The order of the low levels of H₆⁴⁺ (centred pentagon, R = 2 bohr)

Two electrons move in the continuum around fixed nuclei: H(2), H(3), H(4), H(5) and H(6) go round a regular pentagon, at a distance R from H(1) at its centre, where R = 2. In atomic units Ĥ = h₁ + h₂ + 1/r₁₂, with h = −∇²/2 − 1/r_H(1) − 1/r_H(2) − 1/r_H(3) − 1/r_H(4) − 1/r_H(5) − 1/r_H(6). Energies omit the nuclear repulsion, 5·1/2 + 5·1/2.351 + 5·1/3.804 ≈ 5.941. The point group is D5h, with H(1) at (0, 0, 0) and H(2) at (2.00, 0, 0) and the others placed by symmetry. Levels are numbered 1¹A₁′, 2¹A₁′, … in each sector. How much of their order can be proved?

Bounds are rounded outwards (lower ones down, upper ones up). Gaps come from the printed numbers.

The states of h below −0.94 are counted by the eigenvalues above 1 of its Birman–Schwinger kernel. Expanding that in 1224 Sturmians, with a bound on the rest, shows that eigenvalue number 24 is at most 0.959, so there are only 23: 4×a₁′ + 3×e₁′ + 3×e₂′ + 3×a₂″ + e₁″ + e₂″. Gaussian orbitals |i⟩ approximate those, and e₁″ + a₁′ + e₁′ + e₂′ more allow for correlation. Bounds on their residuals prove h ≥ Σ eᵢ|i⟩⟨i| − 0.94(1 − P), where P projects on all 30. These are the main ones used below, with their radius about the centre of charge, their mean inverse distance from each kind of centre (which shows where they sit) and their e:

orbital | √⟨r²⟩ | ⟨1/r_H(1)⟩ | ⟨1/r_H(2)⟩ | e
1a₁′ | 1.43 | 1.09 | 0.52 | −2.9931
1e₁′ | 2.06 | 0.57 | 0.54 | −2.3977
2a₁′ | 2.30 | 0.84 | 0.49 | −1.9570
1e₂′ | 2.40 | 0.47 | 0.54 | −1.9135
1a₂″ | 2.1 | 0.58 | 0.41 | −1.8800
1e₁″ | 2.8 | 0.42 | 0.37 | −1.4321
3a₁′ | 2.9 | 0.41 | 0.34 | −1.3895
2e₁′ | 3.5 | 0.41 | 0.34 | −1.2909

Without repulsion a configuration has its bare energy, the sum of its e. A state with an electron outside P is only known to lie above −2.9931 − 0.94 = −3.9331, a ceiling on every bound from these orbitals. Bazley's projection restores part of the repulsion: by Cauchy–Schwarz, 1/r₁₂ is at least the operator that is (Q r₁₂ Q)⁻¹ on a set Q of configurations and 0 elsewhere, so that replacement lowers every level. Here Q holds all 900 products, and the true Ĥ in the same space gives upper bounds (45 s). Each gap is relative to the level's distance below the one-electron ion at −2.993.

level | leading configuration (uncertified) | its bare energy | lower | upper | gap
1¹A₁′ | (1a₁′)² 93% | −2.9931 − 2.9931 = −5.9862 | −5.386 | −5.361 | 1.1%
1³E₁′ | 1a₁′ 1e₁′ 98% | −2.9931 − 2.3977 = −5.3908 | −4.988 | −4.981 | 0.35%
1¹E₁′ | 1a₁′ 1e₁′ 95% | −2.9931 − 2.3977 = −5.3908 | −4.843 | −4.814 | 1.6%
1¹E₂′ | 1a₁′ 1e₂′ 66% | −2.9931 − 1.9135 = −4.9066 | −4.541 | −4.532 | 0.58%
1³A₁′ | 1a₁′ 2a₁′ 98% | −2.9931 − 1.9570 = −4.9501 | −4.540 | −4.521 | 1.2%
1³E₂′ | 1a₁′ 1e₂′ 98% | −2.9931 − 1.9135 = −4.9066 | −4.509 | −4.493 | 1.1%
1³A₂″ | 1a₁′ 1a₂″ 97% | −2.9931 − 1.8800 = −4.8731 | −4.459 | −4.445 | 0.96%
2¹A₁′ | 1a₁′ 2a₁′ 57% | −2.9931 − 1.9570 = −4.9501 | −4.451 | −4.396 | 3.9%
1³A₂′ | (1e₁′)² 98% | −2.3977 − 2.3977 = −4.7954 | −4.410 | −4.403 | 0.50%
1¹A₂″ | 1a₁′ 1a₂″ 93% | −2.9931 − 1.8800 = −4.8731 | −4.387 | −4.357 | 2.2%
2¹E₂′ | (1e₁′)² 62% | −2.3977 − 2.3977 = −4.7954 | −4.303 | −4.265 | 3.0%
3¹A₁′ | (1e₁′)² 59% | −2.3977 − 2.3977 = −4.7954 | −4.277 | −4.235 | 3.4%
1¹E₁″ | 1a₁′ 1e₁″ 85% | −2.9931 − 1.4321 = −4.4252 | −4.080 | −4.068 | 1.1%
1³E₁″ | 1a₁′ 1e₁″ 96% | −2.9931 − 1.4321 = −4.4252 | −4.073 | −4.058 | 1.4%
2³A₁′ | 1a₁′ 3a₁′ 98% | −2.9931 − 1.3895 = −4.3826 | −4.044 | −4.024 | 1.9%
4¹A₁′ | 1a₁′ 3a₁′ 94% | −2.9931 − 1.3895 = −4.3826 | −4.034 | −4.006 | 2.8%
2³E₂′ | 1e₁′ 1e₂′ 88% | −2.3977 − 1.9135 = −4.3112 | −4.020 | −4.015 | 0.49%
2¹E₁′ | 1e₁′ 2a₁′ 45% | −2.3977 − 1.9570 = −4.3547 | −4.014 | −4.005 | 0.89%
2³E₁′ | 1e₁′ 2a₁′ 81% | −2.3977 − 1.9570 = −4.3547 | −3.999 | −3.983 | 1.6%
3³E₁′ | 1a₁′ 2e₁′ 96% | −2.9931 − 1.2909 = −4.2840 | −3.978 | −3.957 | 2.2%

The same calculation puts every other level at −3.947 or above, so exactly 5·1 + 5·2 + 4·3 + 6·6 = 63 states lie lower, counting each level's spin and spatial degeneracy. The proved order is 1¹A₁′ < 1³E₁′ < 1¹E₁′ < {1¹E₂′, 1³A₁′} < 1³E₂′ < {1³A₂″, 2¹A₁′, 1³A₂′} < 1¹A₂″ < {2¹E₂′, 3¹A₁′} < {1¹E₁″, 1³E₁″} < {2³A₁′, 4¹A₁′, 2³E₂′, 2¹E₁′} < 2³E₁′ < 3³E₁′, with chains of overlapping enclosures in braces. Within braces, 1³A₂″ lies below 1³A₂′; 2³A₁′ lies below 2³E₂′; 2³E₂′ lies below 2¹E₁′. Repulsion puts 1³A₂′ below 1¹A₂″, although (1e₁′)² starts 0.0777 above 1a₁′ 1a₂″.

Separate Temple–Lehmann bounds with correlated Gaussians narrow 1¹A₁′ to [−5.3652780, −5.3652640], 1³E₁′ to [−4.9822175, −4.9821730], 1¹E₁′ to [−4.820757, −4.820642], 2¹A₁′ to [−4.4111, −4.4083] and 3¹A₁′ to [−4.2515, −4.2464]. That sharpens the order to 1¹A₁′ < 1³E₁′ < 1¹E₁′ < {1¹E₂′, 1³A₁′} < 1³E₂′ < 1³A₂″ < {2¹A₁′, 1³A₂′} < 1¹A₂″ < 2¹E₂′ < 3¹A₁′ < {1¹E₁″, 1³E₁″} < {2³A₁′, 4¹A₁′, 2³E₂′, 2¹E₁′} < 2³E₁′ < 3³E₁′. Within braces, 2³A₁′ lies below 2³E₂′; 2³E₂′ lies below 2¹E₁′.

Where one configuration makes up at least half of both a triplet and a singlet of the same symmetry, the best of these enclosures test Hund's rule. The means are those of the pure configuration in each spin:

configuration | levels | ⟨r₁₂⟩ | ⟨1/r₁₂⟩ | singlet − triplet | lower level
1a₁′ 1e₁′ | 1³E₁′, 1¹E₁′ | 2.67, 2.00 | 0.428, 0.639 | [0.1614160, 0.1615755] | triplet
1a₁′ 2a₁′ | 1³A₁′, 2¹A₁′ | 2.56, 2.37 | 0.444, 0.656 | [0.1099, 0.1317] | triplet
1a₁′ 1e₂′ | 1³E₂′, 1¹E₂′ | 2.65, 2.58 | 0.429, 0.500 | [−0.048, −0.023] | singlet
1a₁′ 1a₂″ | 1³A₂″, 1¹A₂″ | 2.57, 2.21 | 0.450, 0.578 | [0.058, 0.102] | triplet
1a₁′ 1e₁″ | 1³E₁″, 1¹E₁″ | 2.97, 2.94 | 0.387, 0.417 | [−0.022, 0.005] | undecided
1a₁′ 3a₁′ | 2³A₁′, 4¹A₁′ | 3.09, 3.06 | 0.371, 0.399 | [−0.010, 0.038] | undecided